Testing a local energy with a kink for a linear-plus-cubic potential on the line

(a) A particle on the line has H = −d²/dx² + V with V = |x|³/4 + |x|/4 (ħ²/2m = 1). E₀ is its lowest energy. It is claimed that ξ = exp(|x| − 13x²/20) has Hξ/ξ ≥ C = 13/50 for x ≠ 0, and hence that E₀ ≥ C. Check the argument and its conclusion.
(b) As in (a), with V = |x|³/2 + |x|/4, ξ = exp(|x| − 4x²/5) and C = 3/5.
(c) As in (a), with V = 9|x|³ + |x|/4, ξ = exp(|x| − 21x²/10) and C = 16/5.

Bounds are rounded outwards (lower ones down, upper ones up). Gaps and percentages come from the rounded numbers as printed.

(a) The ground state has no node, so work among even states. By symmetry all formulas are written for x > 0.

With W = −ξ′/ξ = 13x/10 − 1 and U = V + W′ − W²,
  W′ = 13/10 and W² = 169x²/100 − 13x/5 + 1
  U = x³/4 − 169x²/100 + 57x/20 + 3/10
  U − 13/50 = x³/4 − 169x²/100 + 57x/20 + 1/25 = (1/4)x(x − 17/5)² + (1/100)(x − 2)² ≥ 0
so the premise is right. But W jumps from 1 to −1 at the origin, which adds −2δ(x) to U. The argument proves only H + 2δ(x) ≥ 13/50.

For real W(x), integrating ‖ψ′ + Wψ‖² by parts gives H = A†A + U, with A = d/dx + W and U = V + W′ − W² (W(0) = 0 leaves no boundary term). As A†A ≥ 0, E₀ ≥ inf U, and a number lies under U if the difference can be written with no negative term. With W = ax, U = x³/4 − a²x² + x/4 + a, and inf U is largest near a = 0.707. For W = 7x/10,
  W′ = 7/10 and W² = 49x²/100
  U = x³/4 − 49x²/100 + x/4 + 7/10
  U − 7/10 = x³/4 − 49x²/100 + x/4 = (1/4)x(x − 1)² + x²/100 ≥ 0
so E₀ ≥ 7/10 = 0.7. That exceeds C, so the conclusion happens to be true.

Upper bound. The mean energy of any trial state is at least E₀. The state ψ = e^(−a²x²/2) has ⟨xⁿ⁺²⟩/⟨xⁿ⟩ = (n + 1)/(2a²) and ⟨x⟩ = 1/(√π·a), and kinetic energy a²/2. So ⟨H⟩ = a²/2 + 1/(4√π·a³) + 1/(4√π·a), which has a minimum near a = 0.882, and a = 7/8 gives E₀ ≤ 49/128 + 128/(343√π) + 2/(7√π) < 0.7546.

So 0.7000 ≤ E₀ ≤ 0.7546, a gap of 7.2% of the zero-point energy. Numerically (uncertified) E₀ ≈ 0.75322. On the same scale the lower bound misses it by 7.1%, and the upper by 0.18%. C = 0.26 lies below the numerical E₀ by 65% of that scale.

(b) With W = −ξ′/ξ = 8x/5 − 1 and U = V + W′ − W²,
  W′ = 8/5 and W² = 64x²/25 − 16x/5 + 1
  U = x³/2 − 64x²/25 + 69x/20 + 3/5
  U − 3/5 = x³/2 − 64x²/25 + 69x/20 = (1/2)x(x − 64/25)² + 433x/2500 ≥ 0
so the premise is right. But W jumps from 1 to −1 at the origin, which adds −2δ(x) to U. The argument proves only H + 2δ(x) ≥ 3/5.

With W = ax, U = x³/2 − a²x² + x/4 + a, and inf U is largest near a = 0.858. For W = 5x/6,
  W′ = 5/6 and W² = 25x²/36
  U = x³/2 − 25x²/36 + x/4 + 5/6
  U − 5/6 = x³/2 − 25x²/36 + x/4 = (1/2)x(x − 25/36)² + 23x/2592 ≥ 0
so E₀ ≥ 5/6 > 0.8333. That exceeds C, so the conclusion happens to be true.

Upper bound. The state ψ = e^(−a²x²/2) has ⟨xⁿ⁺²⟩/⟨xⁿ⟩ = (n + 1)/(2a²) and ⟨x⟩ = 1/(√π·a), and kinetic energy a²/2. So ⟨H⟩ = a²/2 + 1/(2√π·a³) + 1/(4√π·a), which has a minimum near a = 0.997, and a = 1 gives E₀ ≤ 1/2 + 1/(2√π) + 1/(4√π) = 1/2 + 3/(4√π) < 0.9232.

So 0.8333 ≤ E₀ ≤ 0.9232, a gap of 9.8% of the zero-point energy. Numerically (uncertified) E₀ ≈ 0.92081. On the same scale the lower bound misses it by 9.5%, and the upper by 0.26%. C = 0.6 lies below the numerical E₀ by 35% of that scale.

(c) With W = −ξ′/ξ = 21x/5 − 1 and U = V + W′ − W²,
  W′ = 21/5 and W² = 441x²/25 − 42x/5 + 1
  U = 9x³ − 441x²/25 + 173x/20 + 16/5
  U − 16/5 = 9x³ − 441x²/25 + 173x/20 = 9x(x − 49/50)² + 4x/625 ≥ 0
so the premise is right. But W jumps from 1 to −1 at the origin, which adds −2δ(x) to U. The argument proves only H + 2δ(x) ≥ 16/5.

The state ψ = e^(−a²x²/2) has ⟨xⁿ⁺²⟩/⟨xⁿ⟩ = (n + 1)/(2a²) and ⟨x⟩ = 1/(√π·a), and kinetic energy a²/2. So ⟨H⟩ = a²/2 + 9/(√π·a³) + 1/(4√π·a), which has a minimum near a = 1.73, and a = 5/3 gives E₀ ≤ 25/18 + 243/(125√π) + 3/(20√π) < 2.571. That is less than C, so the conclusion is false.

A valid lower bound. With W = ax, U = 9x³ − a²x² + x/4 + a, and inf U is largest near a = 2.51. For W = 5x/2,
  W′ = 5/2 and W² = 25x²/4
  U = 9x³ − 25x²/4 + x/4 + 5/2
  U − 17/8 = 9x³ − 25x²/4 + x/4 + 3/8 = (x − 1/2)²(9x + 1/2) + (9/4)(x − 1/3)² ≥ 0
so E₀ ≥ 17/8 = 2.125.

So 2.125 ≤ E₀ ≤ 2.571, a gap of 18% of the zero-point energy. Numerically (uncertified) E₀ ≈ 2.5464. On the same scale the lower bound misses it by 17%, and the upper by 0.97%. C = 3.2 lies above the numerical E₀ by 26% of that scale.